Density-matrix conditions for a 12-site piece of the triangular lattice in the extended Hubbard model

The sites, with one orbital each, lie on a triangular grid:

   1   2   3
 4   5   6   7   8
   9          10
11  12

The 19 nearest-neighbour bonds are 1–2–3, 4–5–6–7–8, 11–12, 1–4, 1–5, 2–5, 2–6, 3–6, 3–7, 4–9, 5–9, 7–10, 8–10, 9–11 and 9–12. The Hamiltonian is H = −t Σ hᵢⱼ + U Σ nᵢ↑nᵢ↓ + V Σ (nᵢ − 1)(nⱼ − 1), where hᵢⱼ = Σσ (c†ᵢσ cⱼσ + h.c.) hops along a bond. Here t = −1, U = 3 and V = 0.5 on the bonds, so energies are in units of |t|.

We bound E₀, the lowest energy of this finite lattice model with 11 electrons and any spin, by minimizing ⟨H⟩ under conditions that every two-electron density matrix obeys. The dual solutions are verified in interval arithmetic.

Bounds are rounded outwards (lower ones down, upper ones up). Gaps, gains and their percentages come from the printed numbers.

The one-electron levels are −2.089, −1.909, −1.591, −1 (three times), −0.476, −0.085, 1.139, 1.861, 2.547 and 3.603, so 11 free electrons leave an open shell, with five in the three orbitals at −1. The best determinant found gives E₀ ≤ −10.185 and a Lanczos vector of spin 1/2 over 731,808 determinants gives E₀ ≤ −11.059, a correlation energy of 0.874.

Averaged over spin rotations and the four permutations of the sites that preserve H, the one- and two-electron density matrices have 2967 distinct entries, which fix ⟨H⟩ and are tied by ⟨Σnᵢ⟩ = 11 and ⟨c†c(Σnᵢ − 11)⟩ = 0. Condition D asks for ⟨A†A⟩ ≥ 0 for every combination A of products cc, which gives blocks of 78 singlet and 66 triplet pairs. Alone, it lets all 55 electron pairs take the ground state of two electrons with the one-body terms divided by 10, after the products of charges are expanded. That energy is at least −0.7355 for a singlet and −0.7353 for a triplet, so E₀ ≥ 9.5 + 55×(−0.7355) = −30.9525. This puts 5.63 electrons in one orbital.

Q does the same for c†c†, and G for c†c less a constant, with 144 charge and 144 spin operators. T1 and T2 ask for ⟨A†A + AA†⟩ ≥ 0 with A made of ccc or of c†cc, in which three-electron terms cancel. Here their terms lie on at most two sites or on one of the 31 connected triples. Symmetry splits the blocks further.

conditions | largest block | seconds | E₀ ≥ | gap/correlation energy
DQ | 57 | 8.2 | −13.682 | 300%
DG | 102 | 14 | −11.915 | 98%
DQG | 102 | 11 | −11.726 | 76%
DQG + T1 | 144 | 17 | −11.618 | 64%
DQG + T2 terms within a bond | 106 | 16 | −11.726 | 76%
DQG + T2 terms on any two sites | 286 | 22 | −11.685 | 72%
DQG + T1 + T2 | 442 | 64 | −11.453 | 45%

The optima found violate the missing conditions by these lowest eigenvalues, for A with a unit vector of coefficients over distinct products of spin orbitals.

optimum | Q (singlet, triplet) | G (charge, spin) | T1 (spin ½, 3/2) | T2 (spin ½, 3/2)
D | −4.2, −4.2 | −23, −25 | −4.2, −2.3 | −19, −19
DQ | imposed | −0.92, −0.15 | −0.29, −0.15 | −0.67, −0.22
DG | −0.18, −0.019 | imposed | −0.13, −0.00032 | −0.10, −0.021
DQG | imposed | imposed | −0.026, ≥ 0 | −0.033, −0.022
DQG + T1 | imposed | imposed | imposed | −0.016, −0.020

A most violated T2 operator at the DQG optimum has 1%, 74% and 25% of its weight on one, two and three sites. Of the 0.273 that T1 and T2 gain together, T1 alone brings 40% and T2 within bonds 0%. Taking one block out of DQG lowers its unrounded bound by 1.641 for G's charge block, 0.332 for G's spin block, 0.232 for D's singlets, 0.177 for Q's singlets, 0.025 for D's triplets and 0.001 for Q's triplets. Some of the uncertified optimal moments compare with the symmetry-averaged trial state's as follows.

moment | DQ | DQG | all five | trial state
⟨n₁⟩ | 0.917 | 0.867 | 0.861 | 0.859
⟨n₂⟩ | 0.945 | 0.929 | 0.931 | 0.888
⟨n₃⟩ | 0.907 | 0.872 | 0.866 | 0.912
⟨n₄⟩ | 0.911 | 0.872 | 0.874 | 0.832
⟨n₅⟩ | 0.974 | 0.965 | 0.962 | 0.957
⟨n₁↑n₁↓⟩ | 0.055 | 0.072 | 0.085 | 0.097
⟨n₂↑n₂↓⟩ | 0.073 | 0.110 | 0.129 | 0.130
⟨n₃↑n₃↓⟩ | 0.049 | 0.066 | 0.077 | 0.113
⟨n₄↑n₄↓⟩ | 0.053 | 0.076 | 0.091 | 0.102
⟨n₅↑n₅↓⟩ | 0.095 | 0.134 | 0.152 | 0.168
⟨h₁₂⟩ | −0.856 | −1.034 | −1.067 | −1.110
⟨h₁₄⟩ | −0.792 | −0.871 | −0.887 | −0.939
⟨h₁₅⟩ | −0.509 | −0.375 | −0.361 | −0.255
⟨h₂₃⟩ | −0.735 | −0.645 | −0.684 | −0.628
⟨h₂₅⟩ | −0.529 | −0.614 | −0.613 | −0.614
⟨S₁·S₂⟩ | −0.253 | −0.221 | −0.220 | −0.214
⟨S₁·S₄⟩ | −0.218 | −0.154 | −0.149 | −0.136
⟨S₁·S₅⟩ | −0.065 | −0.006 | 0.006 | 0.024
⟨S₂·S₃⟩ | −0.189 | −0.077 | −0.085 | −0.040
natural occupation 5 | 1.294 | 1.376 | 1.389 | 1.766
natural occupation 6 | 1.292 | 1.349 | 1.361 | 1.000
natural occupation 7 | 0.727 | 0.465 | 0.466 | 0.243

As the electron number N varies, the first three rungs give these lower bounds.

N | best determinant | trial spin | E₀ ≤ | DQ | DG | DQG | last gap/correlation energy
7 | −8.812 | 1/2 | −9.312 | −11.217 | −9.588 | −9.564 | 50%
8 | −10.079 | 0 | −10.679 | −12.873 | −10.943 | −10.915 | 39%
9 | −10.611 | 3/2 | −11.294 | −13.766 | −11.752 | −11.689 | 58%
10 | −10.674 | 0 | −11.457 | −14.000 | −12.077 | −11.951 | 63%
11 | −10.185 | 1/2 | −11.059 | −13.682 | −11.915 | −11.726 | 76%
12 | −9.349 | 0 | −10.525 | −12.874 | −11.243 | −11.080 | 47%
13 | −8.364 | 1/2 | −9.436 | −11.598 | −10.094 | −9.951 | 48%